Seven quantum particles joined as a network of 9 bonds: bounds from springs

Seven distinguishable particles of mass 1 move in the three-dimensional continuum at zero total momentum. They are bonded along 12, 16, 17, 23, 27, 34, 45, 47, 56, and H = Σpᵢ²/2mᵢ + Σ_bonds v(r), with ħ = 1. Bound the ground-state energy E for v = −1/r and v = r⁴.

Bounds are rounded outwards (lower ones down, upper ones up), and the constants in their formulas in the safe direction. Percentages come from the printed numbers.

If the kinetic energy is at least Σap², with each p conjugate to its bond, then E is at least the sum of the lowest levels e(a) of ap² + v. The naive split divides each particle's 1/2m equally among its bonds. Any springs kr²/2 on the bonds give a split that wastes nothing: if their ground state has ⟨r²⟩ = (3/2)D on a bond, then a = kD²/2 and p = Σₗ⟨rₗ·r⟩pₗ/⟨r²⟩ (optimized Hall–Post). In the tables D, a and e are rounded down in turn, and sums count each bond of a row. For k = 1 the normal modes' z = ω² solve (z² − 6z + 7)(z⁴ − 12z³ + 50z² − 84z + 46) = 0, and are 1.07, 1.59, 2.48, 3.52, 4.41, 4.93, so Σω = ΣD ≈ 10.07.
bonds | naive a | D | a
12 | 1/6 + 1/6 = 1/3 | 1.05154 | 0.55286
16 | 1/6 + 1/4 = 5/12 | 1.17785 | 0.69366
17 | 1/6 + 1/6 = 1/3 | 1.04120 | 0.54204
23 | 1/6 + 1/4 = 5/12 | 1.14745 | 0.65832
27 | 1/6 + 1/6 = 1/3 | 1.02990 | 0.53034
34 | 1/4 + 1/6 = 5/12 | 1.14587 | 0.65650
45 | 1/6 + 1/4 = 5/12 | 1.17690 | 0.69254
47 | 1/6 + 1/6 = 1/3 | 1.08296 | 0.58640
56 | 1/4 + 1/4 = 1/2 | 1.21194 | 0.73439

For v = −1/r, scaling gives e(a) = −0.25/a. The best springs obey k ∝ 1/D^(3/2), solved by iteration (0.06 s) and rounded.
bond | naive e | e at k = 1 | tuned k | D | a | e
12 | −0.7500 | −0.4522 | 0.95 | 1.0999 | 0.5746 | −0.4351
16 | −0.6000 | −0.3605 | 0.61 | 1.4802 | 0.6682 | −0.3742
17 | −0.7500 | −0.4613 | 0.97 | 1.0843 | 0.5702 | −0.4385
23 | −0.6000 | −0.3798 | 0.71 | 1.3358 | 0.6334 | −0.3947
27 | −0.7500 | −0.4714 | 1 | 1.0620 | 0.5639 | −0.4434
34 | −0.6000 | −0.3809 | 0.69 | 1.3612 | 0.6392 | −0.3912
45 | −0.6000 | −0.3610 | 0.59 | 1.5103 | 0.6728 | −0.3716
47 | −0.7500 | −0.4264 | 0.82 | 1.2144 | 0.6046 | −0.4135
56 | −0.5000 | −0.3405 | 0.53 | 1.6211 | 0.6964 | −0.3590
Summing over bonds gives E ≥ −5.9000 (naive), −3.6340 (k = 1) and −3.6212 (tuned k). Parabolas α + 0.0609 kr²/2 that touch v lie above it, so envelope theory gives Σα + (3/2)Σω ≤ −4.8279 + 13.0437 × √0.0609, and E ≤ −1.6089. A Gaussian with variances sD has ⟨H⟩ ≤ 3.2610/s − 6.3310/√s, so E ≤ −3.0727 at s = 1.06. Write it as exp(−ρ²/4s). Any function of this hyperradius ρ sees at most −0.72467∇² − 25.722/ρ in 18 dimensions, the operator that reproduces those terms, so E ≤ −3.1591.
Thus −3.6212 ≤ E ≤ −3.1591. Relative to the best upper bound, the three splits fall short by 87%, 15% and 15%, and the envelope misses by 49%. Tuning the springs closes 3% of the gap left at k = 1.

For v = r⁴, scaling gives e(a) ≥ 3.79967 a^(2/3). The best springs obey k ∝ D, solved by iteration (0.06 s) and rounded.
bond | naive e | e at k = 1 | tuned k | D | a | e
12 | 1.826 | 2.55950 | 0.9 | 1.10238 | 0.54685 | 2.54092
16 | 2.119 | 2.97744 | 0.98 | 1.19463 | 0.69929 | 2.99353
17 | 1.826 | 2.52600 | 0.9 | 1.09260 | 0.53719 | 2.51091
23 | 2.119 | 2.87543 | 0.97 | 1.17281 | 0.66710 | 2.90094
27 | 1.826 | 2.48951 | 0.89 | 1.08341 | 0.52233 | 2.46438
34 | 2.119 | 2.87013 | 0.96 | 1.17185 | 0.65915 | 2.87785
45 | 2.119 | 2.97423 | 0.98 | 1.19163 | 0.69579 | 2.98353
47 | 1.826 | 2.66200 | 0.92 | 1.12402 | 0.58117 | 2.64615
56 | 2.393 | 3.09288 | 1 | 1.21707 | 0.74062 | 3.11035
Summing over bonds gives E ≥ 18.173 (naive), 25.02712 (k = 1) and 25.02856 (tuned k). Parabolas α + 3.77 kr²/2 that touch v lie below it, so envelope theory gives Σα + (3/2)Σω ≥ −7.144 + 14.688 × √3.77, and E ≥ 21.374. A Gaussian with variances sD has ⟨H⟩ ≤ 3.6721/s + 178.86 s², so E ≤ 25.345 at s = 0.217. Functions of its hyperradius see at most −0.81603∇² + 0.49684 ρ⁴ in 18 dimensions, so E ≤ 25.262.
Thus 25.02856 ≤ E ≤ 25.262. Relative to the best upper bound, the three splits fall short by 28%, 0.93% and 0.92%, and the envelope misses by 15%. Tuning the springs closes under 1% of the gap left at k = 1.